Bound states of a waveguide link with two leads

↑ · A · ·
B C D E F
· · G · ↓

The lettered columns are 2, 1, 1, 1 and 1 wide, and the rows, from the top, 2, 2 and 2 high. Each arrow continues its row or column to infinity. With hard walls, bound the eigenvalues λₙ of −∇² below the continuum.

Bounds are rounded outwards (lower ones down, upper ones up). Gaps and binding energies come from the printed numbers.

The leads are 1 and 2 wide, so the continuum's edge is π²/4 = 2.467401. Cutting off the leads and separating these pieces, with Neumann conditions on all sides that aren't entirely wall, can only lower any level that lies below the edge:

piece | size | hard on | levels/π²
A | 1×2 | left, right, top | too high: 1 + (1/4)² = 17/16
BCD | 4×2 | left | (1/8)² + 0 = 1/64; (3/8)² + 0 = 9/64; too high: (1/8)² + (1/2)² = 17/64
E | 1×2 | bottom, top | too high: 0 + (1/2)² = 1/4
F | 1×2 | right, top | too high: (1/2)² + (1/4)² = 5/16
G | 1×2 | left, right, bottom | too high: 1 + (1/4)² = 17/16

With two values below 1/4, at most two levels lie there. Hard walls around BCDEF give 5/18, too high to show binding.

Cut each lead off. A hard wall at the cut raises the levels. A Robin wall with the coefficient κ = √(t − ε), where t is that lead's threshold, can only lower any level that lies below the energy ε. With ε at the edge, finite elements (Lehmann–Goerisch from below, Ritz from above) bracket the count:

lead kept, in widths | Robin levels ≥ | hard levels ≤ | count | time
0 | 2.008, 2.744 | 2.459, 3.502 | 1 | 0.4 s
1/2 | 2.163, 2.695 | 2.301, 2.946 | 1 | 0.5 s
3/2 | 2.211, 2.606 | 2.230, 2.750 | 1 | 0.6 s

Putting ε at the level gives the lower bound below, and trial tails that decay at the rate κ give the upper one. Binding is the edge minus the upper bound.

n | widest lead's κ | lower | upper | binding/edge | gap/binding
1 | 0.4971 | 2.22009 | 2.22016 | 10.0% | 0.028%

So exactly one level lies below the edge. The maps give the trial probabilities in percent (uncertified).

n = 1, with 18% in the leads:
 ·  · <1  ·  ·
38 20 17  6  1
 ·  · <1  ·  ·